Closing an energy window from both sides: 10 electrons in 8 orbitals of 1,2,4-triazole with its C1–H6 bond stretched to 1.45 Å

1,2,4-triazole (C₂H₃N₃, SMILES c1nc[nH]n1, with its heavy atoms numbered from the left), with its C1–H6 bond stretched from 1.07 to 1.45 Å. Bond lengths in Å: C1–N2, C3–N4 1.35; C1–N5 1.31. We keep 10 electrons in 8 localized RHF/6-31G* orbitals, and freeze the other 26. Filled in the mean field: 1 = σ(C1–N2), 2 = σ(C1–H6), 3 = sp(N2), 4 = π(C3–N4), 5 = π(C1–N5). Empty: 6 = π*(N2–C1–N5), 7 = σ*(C1–H6), 8 = σ*(C1–N2).

H = Σ h_pq E_pq + ½ Σ (pq|rs)(E_pq E_rs − δ_qr E_ps), where E_pq = a_p†a_q + b_p†b_q, and a and b annihilate up and down electrons. Our bounds are for this finite model, defined by these rounded integrals, with h_pq = h_qp, (pq|rs) = (qp|rs) = (rs|pq) and all others zero. Repulsion integrals under 15 were replaced by their mean field. All energies are in millihartree.
h11 = −4731, h22 = −3434, h33 = −3725, h44 = −3046, h55 = −3345, h66 = −3292, h77 = −2917, h88 = −3488, h12 = −88, h13 = −123, h17 = 32, h18 = 33, h23 = −30, h27 = −549, h28 = −114, h37 = 35, h38 = 158, h45 = −33, h46 = −107, h56 = 274, h78 = −89
(11|11) = 803, (11|22) = 369, (11|33) = 517, (11|44) = 266, (11|55) = 352, (11|66) = 442, (11|77) = 380, (11|88) = 709, (22|22) = 595, (22|33) = 248, (22|44) = 190, (22|55) = 317, (22|66) = 370, (22|77) = 574, (22|88) = 391, (33|33) = 742, (33|44) = 227, (33|55) = 240, (33|66) = 319, (33|77) = 250, (33|88) = 512, (44|44) = 557, (44|55) = 310, (44|66) = 298, (44|77) = 194, (44|88) = 260, (55|55) = 486, (55|66) = 453, (55|77) = 318, (55|88) = 365, (66|66) = 480, (66|77) = 371, (66|88) = 454, (77|77) = 597, (77|88) = 401, (88|88) = 686
(13|13) = 31, (16|16) = 17, (17|17) = 15, (18|18) = 164, (26|26) = 25, (27|27) = 164, (28|28) = 20, (38|38) = 35, (45|45) = 18, (46|46) = 28, (56|56) = 121, (67|67) = 19, (68|68) = 27, (78|78) = 22
(11|17) = −28, (11|18) = −42, (11|27) = 108, (11|28) = 37, (11|38) = −46, (11|45) = −22, (11|46) = 23, (11|56) = −87, (11|78) = 16, (22|17) = 27, (22|18) = 72, (22|27) = 24, (22|38) = −23, (22|45) = −15, (22|46) = 40, (22|56) = −78, (33|13) = 33, (33|17) = −22, (33|18) = −131, (33|27) = 43, (33|28) = 27, (33|37) = −35, (33|45) = −16, (33|56) = −41, (33|78) = 22, (44|27) = 35, (44|45) = 20, (44|46) = −63, (44|56) = 34, (55|13) = −15, (55|18) = 54, (55|27) = 77, (55|38) = −21, (55|45) = 29, (55|46) = 40, (55|56) = 56, (55|78) = −22, (66|18) = 50, (66|27) = 102, (66|38) = −25, (66|46) = 40, (77|17) = 24, (77|18) = 76, (77|37) = 15, (77|38) = −25, (77|46) = 39, (77|56) = −77, (88|17) = −23, (88|18) = −27, (88|27) = 118, (88|28) = 25, (88|38) = −36, (88|45) = −20, (88|46) = 27, (88|56) = −87
(12|18) = 15, (12|27) = 15, (13|18) = −21, (13|38) = −20, (15|68) = −15, (18|27) = 38, (18|37) = 15, (18|46) = 22, (18|56) = −27, (18|78) = −17, (25|26) = −16, (26|67) = 20, (27|56) = −34, (28|78) = 18, (45|56) = 36

We want a narrow window on the energy E of the lowest singlet. Is the lower bound or the trial state more at fault? The variational 2-RDM (two-electron reduced density matrix) lower bound, or bootstrap, is a semidefinite program. Its unknowns are the one- and two-body moments (expectation values), and it minimizes ⟨H⟩ under conditions that the true state meets. The moments that it finds, the minimizer, need not be those of any state. They can be taken real, and averaged over spin rotations and the changes of orbitals' signs that leave H unchanged. We start with the sum rules ⟨N⟩ = 10, ⟨E_pq N⟩ = 10⟨E_pq⟩ and ⟨S²⟩ = 0, and with ⟨O†O⟩ ≥ 0 for every O that removes two electrons (the P condition), adds two (Q) or moves one (G). At each step we try further conditions, going on to larger ones, up to a limit, if none gains much. We shortlist them by their results, and from that list keep the cheapest that gains at least two thirds as much as the best. We then try some larger trial states, and take the smallest that would gain more than that condition did. As if full CI were out of reach, we allow at most 999 coefficients.

For orbital 1, say, α1 = a1†a1, β1 = b1†b1, α1′ = 1 − α1, n1 = E11, m1 = 2 − n1, S1 is its spin, and z1, s1 and d1 project on zero, single and double occupation. A configuration lists the number of electrons in each orbital. The upper bound comes from a cheap configuration-interaction (CI) trial state, here CI in the configurations 22222000, 20222020, 22220200, 02222002, 21221110, 11222011 and 12221101, at −21388.544. Its main configurations, with their weights rounded down, are 22222000 95.7%, 20222020 1.8%, 22220200 1.6%, 02222002 0.40%, 21221110 0.13%, 11222011 0.07%. We start from the minimizer's likeliest configuration, and add others, now and later, in order of their gains in perturbation theory. Numbers are computed in floating point unless they are called proved. Proved bounds are rounded outwards. Unproved energies and gains can be off by 1 in their last digit, as we round them so that they add up. Working uses the printed numbers, an expectation value given without working uses the unrounded moments, and a 0 may be a small number rounded.

Step 1. P, Q and G give −21397.612, which leaves a gap of 9.068. We show a few of the moments, rounded, in units of 10⁻⁴. We mostly pick ones that differ a lot from the trial state's, or that a test below depends on.
moment | meaning | trial state | minimizer
z2 | σ(C1–H6) empty | 189 | 228
m2n6 | holes in σ(C1–H6) times electrons in π*(N2–C1–N5) | 13 | 290
m2n7 | holes in σ(C1–H6) times electrons in σ*(C1–H6) | 778 | 918
n6n7 | electrons in π*(N2–C1–N5) times electrons in σ*(C1–H6) | 13 | 309
S2·S7 | spin correlation of σ(C1–H6) and σ*(C1–H6) | −16 | −14
E65² | a pair from π(C1–N5) to π*(N2–C1–N5) | −2529 | −2880
E76² | a pair from π*(N2–C1–N5) to σ*(C1–H6) | 0 | 62
Against the trial state, the minimizer changes the terms of H that move no electrons by +15.33. Among the others, it saves most on moving a pair from π(C1–N5) to π*(N2–C1–N5) (−4.25), then a pair from σ(C1–H6) to σ*(C1–H6) (−3.00), then a pair from σ(C1–N2) to σ*(C1–N2) (−2.01).
With K = n6 + n7 + n8 electrons excited, ⟨K(K − 1)⟩/⟨K⟩ would be 1 for double excitations alone. It is 1.00 in the trial state and 1.81 in the minimizer, whose excitations come in larger bunches.

Erdahl's T1 condition is ⟨O†O + OO†⟩ ≥ 0 for any sum O of products of three annihilators. The three-body terms cancel. T2 is like T1, but for products of a creator followed by two annihilators. The negative eigenvalues of the whole T1 matrix, over spin orbitals, add up to −1158 in those units, with most weight on products of the orbitals 257 (11%), 168 (11%), 267 (7%) and 256 (5%). Those of T2 add up to −5863, led by 6†27 (4%), 6†58 (3%), 6†56 (3%) and 5†27 (3%).

To find the numbered tests, we scan thousands of simple inequalities at the minimizer, and pick a few that it breaks, favouring short ones with a large estimated gain.

(1) This tests the amplitude for moving a pair from π(C1–N5) to π*(N2–C1–N5) with the T1 operators u = a2a7b7, v = a2a6b6 and w = a2a5b5, writing (u,v) for ⟨u†v + vu†⟩.
(u,u) = ⟨α2α7β7 + α2′α7′β7′⟩ = ⟨½ m2 + d7 − ½ m2n7⟩ = ½(470) + 220 − ½(918) = −4, which is already impossible
(v,v) = ⟨α2α6β6 + α2′α6′β6′⟩ = ⟨½ m2 + d6 − ½ m2n6⟩ = ½(470) + 239 − ½(290) = 329
(w,w) = ⟨α2α5β5 + α2′α5′β5′⟩ = ⟨1 − ½ m2 − m5 + z5 + ½ m2m5⟩ = 10000 − ½(470) − 473 + 217 + ½(264) = 9641
(u,v) = ⟨a7†b7†b6a6⟩ = ⟨½ E76²⟩ = ½(62) = 31
(u,w) = ⟨a7†b7†b5a5⟩ = ⟨½ E75²⟩ = ½(292) = 146
(v,w) = ⟨a6†b6†b5a5⟩ = ⟨½ E65²⟩ = ½(−2880) = −1440
For O = 17u − 6v − w, (O,O) = 289(−4) + 36(329) + 9641 − 204(31) − 34(146) + 12(−1440) = −8239, which is impossible. The trial state gives 7404.

(2) An odd number of electrons in σ*(C1–H6) leaves a net spin. With Y = n7 − 1 and T = 2 S2 + S7, Y + 2Tz is odd, so its square is at least 1, and averaging over rotations gives 3Y² + 4T² ≥ 3.
⟨Y²⟩ = ⟨1 − n7 + 2 d7⟩ = 10000 − 475 + 2(220) = 9965
⟨T²⟩ = ⟨3 s2 + ¾ s7 + 4 S2·S7⟩ = 3(14) + ¾(34) + 4(−14) = 11.5
⟨3Y² + 4T² − 3⟩ = 3(9965) + 4(11.5) − 30000 = −59, which is impossible. The trial state gives 0.

T2′ extends T2 by letting each of its two squares add its own single annihilators, on any of the same orbitals, to O. Braces limit O to some orbitals. Three sets in braces give the orbitals for each of O's three factors. Doublet or quartet limits O to that spin. We can ask that a few orbitals have a positive reduced density matrix, with only the electron numbers and spins that the other orbitals can complete. Its higher moments are new unknowns, shared with any other condition on those orbitals.
A condition's cost is its number of Lagrange multipliers: one for an equation or inequality, and r(r + 1)/2 for each spin block with r rows, which makes 6304 for P, Q and G. Its least eigenvalue is that of its matrix at the current minimizer, in the moments' units, with a row for each distinct product of operators. Its gain is the rise in the bound when we add it and solve again. A density matrix has a row for each allowed state. Higher moments are chosen to make the least eigenvalue as large as possible, even where kept conditions share them.
To search for good orbitals for a type of condition, we estimate the gains of many choices, solve with up to three of the most promising, and list the best. Other candidates may just take the orbitals of a numbered test. In all we solve with 12 conditions, and list 8.
condition | cost | least eigenvalue | gain
density matrix of {2,7} | 15 | −0.93 | 0.033
T1 on {2}{5,6,7}{5,6,7} | 51 | −26 | 0.442
(2) for every choice of orbitals | 56 | – | 0.026
T1 on {2,5,6,7} | 220 | −41 | 0.639
T1 on {2,5,6,7,8} | 875 | −48 | 0.977
T2′ on {2,6,7}†{7,8}{2,5,6} | 1252 | −35 | 0.497
doublet T2 on {2,5,6}†{1,2,7}{6,7,8} | 1326 | −39 | 0.672
T2 on {1,2,5,6}†{2,7}{2,6,7,8} | 1386 | −40 | 0.810
We keep T1 on {2,5,6,7,8}, and the gap falls to 8.091.

We can also lower the upper bound. The trial state has 10 coefficients, one for each spin-adapted configuration, and we try some with more.
trial state | coefficients | fall in energy
the same CI with 12212101, 20220220, 22022002, 22211200, 22202200, 12122011, 00222022 and 20222200 added | 20 | 4.168
CI with a fixed number of electrons in each group of orbitals (2 in {1,8}, 2 in {2,7}, 2 in {3}, 2 in {4}, 2 in {5,6}) | 37 | 2.160
multireference CISD (up to two electrons moved from 22222000 or 20222020) | 228 | 5.471
CI with at most two singly occupied orbitals | 476 | 0.336
We move to the same CI with 12212101, 20220220, 22022002, 22211200, 22202200, 12122011, 00222022 and 20222200 added, at −21392.712, and the gap falls to 3.923.

Step 2.
moment | meaning | trial state | minimizer
m1n6 | holes in σ(C1–N2) times electrons in π*(N2–C1–N5) | 9 | 90
m1n8 | holes in σ(C1–N2) times electrons in σ*(C1–N2) | 183 | 223
n6n8 | electrons in π*(N2–C1–N5) times electrons in σ*(C1–N2) | 9 | 87
E65² | a pair from π(C1–N5) to π*(N2–C1–N5) | −2717 | −2875
E51E86 | electrons from σ(C1–N2) to π(C1–N5) and from π*(N2–C1–N5) to σ*(C1–N2) | 70 | 185
⟨K(K − 1)⟩/⟨K⟩ is 1.36, against 1.05 in the trial state.

The negative eigenvalues of T1 add up to −457, led by 168 (12%), 158 (8%), 178 (6%) and 156 (6%). Those of T2 add up to −2599, led by 6†56 (3%), 5†18 (3%), 5†56 (3%) and 6†18 (3%).

(3) This tests the amplitude for moving a pair from σ(C1–N2) to σ(C1–H6) with the T1 operators u = a1b1a8, v = a3b3a8 and w = a2b2a8.
(u,u) = ⟨α1β1α8 + α1′β1′α8′⟩ = ⟨½ n8 + z1 − ½ m1n8⟩ = ½(126) + 51 − ½(223) = 2.5
(v,v) = ⟨α3β3α8 + α3′β3′α8′⟩ = ⟨½ n8 + z3 − ½ m3n8⟩ = ½(126) + 5 − ½(25) = 55.5
(w,w) = ⟨α2β2α8 + α2′β2′α8′⟩ = ⟨½ n8 + z2 − ½ m2n8⟩ = ½(126) + 218 − ½(41) = 260.5
(u,v) = ⟨a3†b3†b1a1⟩ = ⟨½ E31²⟩ = ½(26) = 13
(u,w) = ⟨a2†b2†b1a1⟩ = ⟨½ E21²⟩ = ½(64) = 32
(v,w) = ⟨a3†b3†b2a2⟩ = ⟨½ E32²⟩ = ½(−12) = −6
For O = 9u − 2v − w, (O,O) = 81(2.5) + 4(55.5) + 260.5 − 36(13) − 18(32) + 4(−6) = −383, which is impossible. The trial state gives 288.

(4) This tests the amplitude for moving two electrons from σ(C1–N2) and π*(N2–C1–N5) to π(C1–N5) and σ*(C1–N2) with the T2 operators u = b8†a1a8 and v = b6†a5a8.
(u,u) = ⟨α1α8β8′ + α1′α8′β8⟩ = ⟨½ n8 − d8 + ⅔ S1·S8⟩ = ½(126) − 53 + ⅔(−14) ≈ 0.7
(v,v) = ⟨α5β6′α8 + α5′β6α8′⟩ = ⟨½ n8 + ¼ m5n6 − ¼ m5n8 − ¼ n6n8 + ⅓ S5·S6 + ⅓ S5·S8 + ⅓ S6·S8⟩ = ½(126) + ¼(905) − ¼(72) − ¼(87) + ⅓(−18) + ⅓(2) + ⅓(−2) = 243.5
(u,v) = ⟨−a5†b8†b6a1⟩ = ⟨−⅓ E51E86 − ⅙ E81E56⟩ = −⅓(185) − ⅙(−135) ≈ −39
For O = 8u + v, (O,O) = 64(0.7) + 243.5 + 16(−39) ≈ −336, which is impossible. The trial state gives 179. Mixing in 336/515 ≈ 65% of the trial state would repair it, so alone it can close at most that much of the gap.

We solve with 16 conditions, and list 9. From a long list like this one we also drop some at random, but never the best of all.
condition | cost | least eigenvalue | gain
(4) alone | 1 | – | 0.096
T1 on {1,2,3,8} | 220 | −4.4 | 0.188
T2 on {1,7,8}†{1,8}{5,6} | 378 | −18 | 0.250
doublet T2 on {1,8}†{1,5,6}{5,6,8} | 406 | −17 | 0.206
density matrix of {1,5,6,8} | 902 | −0.53 | 0.385
T2 on {1,2,5,6}†{2,7}{2,6,7,8} | 1386 | −4.5 | 0.076
T1 on {1,3,5,6,7,8} | 2695 | −15 | 0.532
quartet T2 on {1,2,5,6,8}†{1,5,6,7,8}{2,5,6,7,8} | 2850 | −16 | 0.679
T2 on {1,2,5,6,7,8}†{1,5,6}{1,5,8} | 4236 | −23 | 0.410
We keep T1 on {1,3,5,6,7,8}, and the gap falls to 3.391.

trial state | coefficients | fall in energy
CI with no singly occupied orbital (DOCI) | 56 | −5.523
CISD (up to two electrons moved from 22222000) | 136 | −0.125
multireference CISD (up to two electrons moved from 22222000 or 20222020) | 228 | 1.303
CISDT (up to three electrons moved from 22222000) | 466 | −0.001
We move to multireference CISD (up to two electrons moved from 22222000 or 20222020), at −21394.015, and the gap falls to 2.088.

Step 3. The unit is now 10⁻⁵.
moment | meaning | trial state | minimizer
d6 | π*(N2–C1–N5) doubly occupied | 2065 | 2270
n6n7 | electrons in π*(N2–C1–N5) times electrons in σ*(C1–H6) | 341 | 921
n6n8 | electrons in π*(N2–C1–N5) times electrons in σ*(C1–N2) | 100 | 649
E21 | an electron from σ(C1–N2) to σ(C1–H6) | 258 | 454
E65² | a pair from π(C1–N5) to π*(N2–C1–N5) | −27504 | −28542
Against the trial state, the minimizer changes the terms of H that move no electrons by +4.93. Among the others, it saves most on moving a pair from π(C1–N5) to π*(N2–C1–N5) (−1.26), then a pair from σ(C1–N2) to σ*(C1–N2) (−0.89), then two electrons from σ(C1–H6) and π(C1–N5) to π*(N2–C1–N5) and σ*(C1–H6) (−0.67).
⟨K(K − 1)⟩/⟨K⟩ is 1.30, against 1.04 in the trial state.

The negative eigenvalues of T1 add up to −2449, led by 256 (9%), 278 (9%), 257 (9%) and 178 (8%). Those of T2 add up to −15630, led by 2†27 (3%), 6†56 (3%), 6†27 (3%) and 7†27 (3%).

(5) This tests the amplitude for moving an electron from σ(C1–N2) to σ(C1–H6) with the T1 operators u = a1a7a8 and v = a2a7a8.
(u,u) = ⟨α1α7α8 + α1′α7′α8′⟩ = ⟨½ m1 − ¼ m1n7 − ¼ m1n8 + ¼ n7n8 + ⅓ S1·S7 + ⅓ S1·S8 + ⅓ S7·S8⟩ = ½(1198) − ¼(494) − ¼(2071) + ¼(447) + ⅓(9) + ⅓(−163) + ⅓(−16) ≈ 12.8
(v,v) = ⟨α2α7α8 + α2′α7′α8′⟩ = ⟨½ m2 − ¼ m2n7 − ¼ m2n8 + ¼ n7n8 + ⅓ S2·S7 + ⅓ S2·S8 + ⅓ S7·S8⟩ = ½(4633) − ¼(8954) − ¼(504) + ¼(447) + ⅓(−173) + ⅓(5) + ⅓(−16) ≈ 2.4
(u,v) = ⟨−a2†a1 + a2†a1α7 + a2†a1α8⟩ = ⟨−½ E21 + ⅙ E21n7 + ⅙ E21n8 − ⅙ E71E27 − ⅙ E81E28⟩ = −½(454) + ⅙(658) + ⅙(69) − ⅙(−332) − ⅙(−42) = −43.5
For O = u + v, (O,O) = 12.8 + 2.4 + 2(−43.5) ≈ −72, which is impossible. The trial state gives 27.3.

(6) An odd number of electrons in π(C1–N5) leaves a net spin. With Y = m5 − 1 and T = 2 S4 + S5 + 2 S6, Y + 2Tz is odd, so 3Y² + 4T² ≥ 3.
⟨Y²⟩ = ⟨1 − m5 + 2 z5⟩ = 99618
⟨T²⟩ = ⟨3 s4 + ¾ s5 + 3 s6 + 4 S4·S5 + 8 S4·S6 + 4 S5·S6⟩ = 228
⟨3Y² + 4T² − 3⟩ = 3(99618) + 4(228) − 300000 = −234, which is impossible. The trial state gives 29.4.

We solve with 16 conditions, and list 9.
condition | cost | least eigenvalue | gain
(6) alone | 1 | – | 0.006
T1 on {7}{8}{1,2} | 13 | −36 | 0.012
density matrix of {4,5,6} | 105 | −0.50 | 0.013
T1 on {1,2,7,8} | 220 | −65 | 0.066
quartet T1 | 1596 | −51 | 0.063
quartet T2 on {1,2,5,6,8}†{1,5,6,7,8}{2,5,6,7,8} | 2850 | −97 | 0.320
T1 on {1,2,4,5,6,7,8} | 6958 | −91 | 0.375
T2 on {1,2,5,6,7,8}†{1,2,3}{2,6,7,8} | 11802 | −138 | 0.424
all of T1 | 15792 | −100 | 0.643
We keep all of T1, and the gap falls to 1.445.

trial state | coefficients | fall in energy
the same CI with 02220202, 11220211 and 21220210 added | 232 | 0.430
the same CI with 02220202, 11220211, 21220210, 01221112, 22020202, 12120211, 12202201 and 02211202 added | 239 | 0.518
multireference CISD (up to two electrons moved from 22222000, 20222020 or 22220200) | 317 | 0.481
CISDTQ (up to four electrons moved from 22222000) | 901 | 0.604
The condition gained more, so the trial state stays.

Step 4.
moment | meaning | trial state | minimizer
d6 | π*(N2–C1–N5) doubly occupied | 2065 | 2228
m5n8 | holes in π(C1–N5) times electrons in σ*(C1–N2) | 55 | 304
n6n8 | electrons in π*(N2–C1–N5) times electrons in σ*(C1–N2) | 100 | 435
S5·S6 | spin correlation of π(C1–N5) and π*(N2–C1–N5) | −189 | −204
E65² | a pair from π(C1–N5) to π*(N2–C1–N5) | −27504 | −28436

The whole T1 matrix has hardly any negative part. The negative eigenvalues of T2 add up to −4919, led by 6†56 (4%), 2†27 (4%), 5†56 (3%) and 2†47 (3%).

(7) An odd number of electrons in π(C3–N4) and π(C1–N5) leaves a net spin. With Y = m4 + m5 − 1 and T = S4 + S5 + 2 S6, Y + 2Tz is odd, so 3Y² + 4T² ≥ 3.
⟨Y²⟩ = ⟨1 − m4 − m5 + 2 z4 + 2 z5 + 2 m4m5⟩ = 100000 − 208 − 4522 + 2(44) + 2(2081) + 2(66) = 99652
⟨T²⟩ = ⟨¾ s4 + ¾ s5 + 3 s6 + 2 S4·S5 + 4 S4·S6 + 4 S5·S6⟩ = ¾(120) + ¾(361) + 3(308) + 2(−49) + 4(−40) + 4(−204) ≈ 211
⟨3Y² + 4T² − 3⟩ = 3(99652) + 4(211) − 300000 = −200, which is impossible. The trial state gives 29.1.

condition | cost | least eigenvalue | gain
(7) for every choice of orbitals | 168 | – | 0.010
quartet T1 | 1596 | 0 | 0.000
T2 on {1,2,5,6,7,8}†{1,2,3}{2,6,7,8} | 11802 | −30 | 0.102
T2′ on {1,2,3,5,6,7,8}†{6,7,8}{1,2,5,6} | 18403 | −44 | 0.148
doublet T2 on {2,3,4,5,6,7}†{2,5,6,7}{2,3,4,5,6,7} | 18528 | −43 | 0.111
quartet T2 | 25200 | −38 | 0.256
T2′ on {1,2,5,6,7,8}†{5,6,7,8}{1,2,3,4,5,6} | 47341 | −83 | 0.318
The last addition has cut the gain of quartet T1 from 0.063 to 0.000. We keep quartet T2, and the gap falls to 1.189.

trial state | coefficients | fall in energy
the same CI with 02220202, 11220211 and 21220210 added | 232 | 0.430
the same CI with 02220202, 11220211, 21220210, 01221112, 22020202, 12120211, 12202201 and 02211202 added | 239 | 0.518
multireference CISD (up to two electrons moved from 22222000, 20222020 or 22220200) | 317 | 0.481
CISDTQ (up to four electrons moved from 22222000) | 901 | 0.604
We move to the same CI with 02220202, 11220211 and 21220210 added, at −21394.445, and the gap falls to 0.759.

Step 5. The unit is now 10⁻⁴.
moment | meaning | trial state | minimizer
n6 | electrons in π*(N2–C1–N5) | 460 | 474
m1n6 | holes in σ(C1–N2) times electrons in π*(N2–C1–N5) | 17 | 32
n6n8 | electrons in π*(N2–C1–N5) times electrons in σ*(C1–N2) | 14 | 31
E65² | a pair from π(C1–N5) to π*(N2–C1–N5) | −2811 | −2837
E72E65 | electrons from σ(C1–H6) to σ*(C1–H6) and from π(C1–N5) to π*(N2–C1–N5) | 755 | 831
Against the trial state, the minimizer changes the terms of H that move no electrons by +1.96. Among the others, it saves most on moving two electrons from σ(C1–H6) and π(C1–N5) to π*(N2–C1–N5) and σ*(C1–H6) (−0.52), then a pair from π(C1–N5) to π*(N2–C1–N5) (−0.32), then a pair from σ(C1–H6) to σ*(C1–H6) (−0.28).

The whole T1 matrix has hardly any negative part. The negative eigenvalues of T2 add up to −93, led by 2†27 (10%), 5†56 (9%), 7†27 (9%) and 6†56 (7%).

We solve with 5 conditions, and list 4.
condition | cost | least eigenvalue | gain
density matrix of {1,3,7,8} | 902 | −0.02 | 0.027
T2′ on {1,2,3,5,6,7,8}†{3,4,5,6,7,8}{3,4,5,6,7,8} | 41611 | −5.1 | 0.156
T2′ on {1,2,5,6,7,8}†{5,6,7,8}{1,2,3,4,5,6} | 47341 | −5.5 | 0.137
doublet T2 on {1,2,3,4,5,6,7,8}†{1,2,3,5,6}{2,4,5,6,7} | 53956 | −3.8 | 0.133
We keep T2′ on {1,2,3,5,6,7,8}†{3,4,5,6,7,8}{3,4,5,6,7,8}, and the gap falls to 0.603.

trial state | coefficients | fall in energy
the same CI with 01221112, 22020202 and 02211202 added | 236 | 0.066
the same CI with 01221112, 22020202, 02211202, 12202201, 00220222, 12120211, 02202202 and 02221102 added | 242 | 0.114
multireference CISD (up to two electrons moved from 22222000, 20222020 or 22220200) | 317 | 0.051
CISDTQ (up to four electrons moved from 22222000) | 901 | 0.174
We move to CISDTQ (up to four electrons moved from 22222000), at −21394.619, and the gap falls to 0.429.

Step 6.
moment | meaning | trial state | minimizer
m1m2 | holes in σ(C1–N2) times holes in σ(C1–H6) | 14 | 23
m2n8 | holes in σ(C1–H6) times electrons in σ*(C1–N2) | 16 | 27
n7n8 | electrons in σ*(C1–H6) times electrons in σ*(C1–N2) | 16 | 25
E72² | a pair from σ(C1–H6) to σ*(C1–H6) | −2853 | −2866
E72E65 | electrons from σ(C1–H6) to σ*(C1–H6) and from π(C1–N5) to π*(N2–C1–N5) | 769 | 800

The whole T1 matrix has hardly any negative part. The negative eigenvalues of T2 add up to −63, led by 7†27 (15%), 2†27 (14%), 5†56 (4%) and 7†77 (4%).

We solve with 6 conditions, and list 5.
condition | cost | least eigenvalue | gain
density matrix of {1,3,7,8} | 902 | −0.02 | 0.014
quartet T1 | 1596 | 0.08 | 0.000
doublet T2 on {1,2,5,6,7,8}†{1,2,5,7}{1,6,7,8} | 14196 | −4.4 | 0.024
T2′ on {2,4,5,6,7}†{2,4,5,6}{2,4,5,6,7,8} | 17363 | −0.12 | 0.002
T2′ on {1,2,5,6,7,8}†{5,6,7,8}{1,2,3,4,5,6} | 47341 | −1.7 | 0.047
We keep T2′ on {1,2,5,6,7,8}†{5,6,7,8}{1,2,3,4,5,6}, and the gap falls to 0.382.

trial state | coefficients | fall in energy
the same CI with 00220222, 01220212 and 20020222 added | 904 | 0.013
the same CI with 00220222, 01220212, 20020222, 10202221, 21020212, 00211222, 10220212 and 01220221 added | 909 | 0.015
The condition gained more, so the trial state stays.

We stop here, as the conditions' gains have become small next to their total so far.

These six additions cost 133514. Leaving out each addition in turn would lose 0.000, 0.000, 0.134, 0.052, 0.066 and 0.047. So T1 on {1,3,5,6,7,8}, for one, could now be dropped. For comparison, with the last trial state, P, Q and G would leave 0.841 with all of T1 at a cost of 15792, or 0.095 with all of T2′ at a cost of 164856.

For the conditions that we kept, the Lagrange multipliers write H as a constant plus terms with nonnegative expectation values (a sum-of-squares certificate, too long to print). Rounding them and the trial state, checking in exact arithmetic and rounding the result outwards proves −21395.002 ≤ E ≤ −21394.618.
Evaluating the certificate in the trial state shows where the remaining gap is, rounded so as to add up: 0.007 in P, 0.022 in Q, 0.153 in G, 0.060 in all of T1, 0.054 in quartet T2, 0.027 in T2′ on {1,2,3,5,6,7,8}†{3,4,5,6,7,8}{3,4,5,6,7,8} and 0.059 in T2′ on {1,2,5,6,7,8}†{5,6,7,8}{1,2,3,4,5,6}. The other conditions have under 0.001 each. Full CI, which is affordable here, gives −21394.635, so 0.016 of the gap is the trial state's own error.